Three lower bounds compared for a sextic single well

(a) A particle on the line has H = −d²/dx² + V with V = 4x⁶ − x³/4 (ħ²/2m = 1). E₀ is its lowest energy. Bound E₀ by a solvable potential, by a factorization and by Temple's inequality.
(b) As in (a), with V = 9x⁶ − x³/4.

Bounds are rounded outwards (lower ones down, upper ones up), and energy variances are rounded up. Gaps, percentages and ratios of misses come from the rounded numbers as printed.

(a) The harmonic potential V₀ = 49x²/25 has levels eₙ = (7/5)(2n + 1). Since
  V − V₀ + 485/729 = 4x⁶ − x³/4 − 49x²/25 + 485/729 = (x − 2/3)²[4x²(x + 2/3)² + (485/144)(x + 2/3)² + 3x²/16] + 433x²/2700 ≥ 0
min–max gives E₀ ≥ 7/5 − 485/729 = 2678/3645.

For real W(x), integrating ‖ψ′ + Wψ‖² by parts gives H = A†A + U, with A = d/dx + W and U = V + W′ − W². As A†A ≥ 0, E₀ ≥ inf U, and a number lies under U if the difference can be written with no negative term. With W = bx³ + ax, U = (4 − b²)x⁶ − 2abx⁴ − x³/4 + (3b − a²)x² + a, and inf U is largest near a = 1.47 and b = 1.16. For W = 6x³/5 + 29x/20,
  W′ = 18x²/5 + 29/20 and W² = 36x⁶/25 + 87x⁴/25 + 841x²/400
  U = 64x⁶/25 − 87x⁴/25 − x³/4 + 599x²/400 + 29/20
  U − 29/20 = 64x⁶/25 − 87x⁴/25 − x³/4 + 599x²/400 = x²(x − 5/6)²[(64/25)(x + 5/6)² + 47/3600] + (1/16)x²(x − 493/270)² + 2653x²/58320 ≥ 0
so E₀ ≥ 29/20 = 1.45.

Let E₁ be the next level. The harmonic potential V₀ = 49x²/9 has levels eₙ = (7/3)(2n + 1). Since
  V − V₀ + 21/8 = 4x⁶ − x³/4 − 49x²/9 + 21/8 = (x − 5/6)²[4x²(x + 5/6)² + (50/9)(x + 973/1200)² + 8657/86400] + (1/32)(x − 5/162)² + 1987/104976 ≥ 0
min–max gives E₁ ≥ 7 − 21/8 = 35/8. If E₁ ≥ ρ, then (H − E₀)(H − ρ) ≥ 0, so a state of mean energy η < ρ and variance σ² gives Temple's bounds η − σ²/(ρ − η) ≤ E₀ ≤ η.

For ψ = φ = e^(−3x²/2), (H − 2)ψ = (4x⁶ − x³/4 − 9x² + 1)φ. Averaging over the normalized φ², x is Gaussian with mean 0 and variance 1/6, so ⟨x²⟩ = 1/6, ⟨x³⟩ = 0, ⟨x⁴⟩ = 1/12, ⟨x⁵⟩ = 0, ⟨x⁶⟩ = 5/72, ⟨x⁸⟩ = 35/432, ⟨x⁹⟩ = 0 and ⟨x¹²⟩ = 385/1728. Then
  (ψ, (H − 2)ψ) = ⟨4x⁶ − x³/4 − 9x² + 1⟩ = 5/18 − 3/2 + 1 = −2/9
  ‖(H − 2)ψ‖² = ⟨16x¹² − 2x⁹ − 72x⁸ + 129x⁶/16 + 9x⁵/2 + 81x⁴ − x³/2 − 18x² + 1⟩ = 385/108 − 35/6 + 215/384 + 27/4 − 3 + 1 = 10511/3456
so η = 2 − 2/9 = 16/9 and σ² = 10511/3456 − (2/9)² < 3. Thus E₀ ≥ 16/9 − 3/(35/8 − 16/9) = 1048/1683 > 0.62.

So 1.45 ≤ E₀ ≤ 1.78, a gap of 20% of the zero-point energy (1.62). Numerically (uncertified) E₀ ≈ 1.618. On the same scale the lower bounds 0.73, 1.45 and 0.62 miss it by 55%, 10% and 62%, and the upper by 10%. Here the factorization comes 0.888/0.168 ≈ 5.3 times closer than the solvable potential.

(b) The harmonic potential V₀ = 16x²/9 has levels eₙ = (4/3)(2n + 1). Since
  V − V₀ + 3/8 = 9x⁶ − x³/4 − 16x²/9 + 3/8 = (x + 1/2)²[9x²(x − 1/2)² + (9/2)(x − 19/36)²] + (1/32)(x − 19/18)² + 139/5184 ≥ 0
min–max gives E₀ ≥ 4/3 − 3/8 = 23/24.

With W = bx³ + ax, U = (9 − b²)x⁶ − 2abx⁴ − x³/4 + (3b − a²)x² + a, and inf U is largest near a = 1.83 and b = 1.73. For W = 9x³/5 + 9x/5,
  W′ = 27x²/5 + 9/5 and W² = 81x⁶/25 + 162x⁴/25 + 81x²/25
  U = 144x⁶/25 − 162x⁴/25 − x³/4 + 54x²/25 + 9/5
  U − 9/5 = 144x⁶/25 − 162x⁴/25 − x³/4 + 54x²/25 = (144/25)x²(x² − 7/12)² + (6/25)x²(x − 25/48)² + 259x²/1920 ≥ 0
so E₀ ≥ 9/5 = 1.8.

The harmonic potential V₀ = 49x²/9 has levels eₙ = (7/3)(2n + 1). Since
  V − V₀ + 11/6 = 9x⁶ − x³/4 − 49x²/9 + 11/6 = (x + 2/3)²[9x²(x − 2/3)² + 8(x − 131/192)² + 943/41472] + (5/162)(x − 7/3)² ≥ 0
min–max gives E₁ ≥ 7 − 11/6 = 31/6.

For ψ = φ = e^(−7x²/4), (H − 2)ψ = (9x⁶ − x³/4 − 49x²/4 + 3/2)φ. Averaging over the normalized φ², x is Gaussian with mean 0 and variance 1/7, so ⟨x²⟩ = 1/7, ⟨x³⟩ = 0, ⟨x⁴⟩ = 3/49, ⟨x⁵⟩ = 0, ⟨x⁶⟩ = 15/343, ⟨x⁸⟩ = 15/343, ⟨x⁹⟩ = 0 and ⟨x¹²⟩ = 1485/16807. Then
  (ψ, (H − 2)ψ) = ⟨9x⁶ − x³/4 − 49x²/4 + 3/2⟩ = 135/343 − 7/4 + 3/2 = 197/1372
  ‖(H − 2)ψ‖² = ⟨81x¹² − 9x⁹/2 − 441x⁸/2 + 433x⁶/16 + 49x⁵/8 + 2401x⁴/16 − 3x³/4 − 147x²/4 + 9/4⟩ = 120285/16807 − 135/14 + 6495/5488 + 147/16 − 21/4 + 9/4 = 328407/67228
so η = 2 + 197/1372 = 2941/1372 and σ² = 328407/67228 − (197/1372)² < 4.87. Thus E₀ ≥ 2941/1372 − 4.87/(31/6 − 2941/1372) > 0.53.

So 1.80 ≤ E₀ ≤ 2.15, a gap of 18% of the zero-point energy (1.98). Numerically (uncertified) E₀ ≈ 1.982. On the same scale the lower bounds 0.95, 1.80 and 0.53 miss it by 52%, 9.2% and 73%, and the upper by 8.5%. Here the factorization comes 1.032/0.182 ≈ 5.7 times closer than the solvable potential.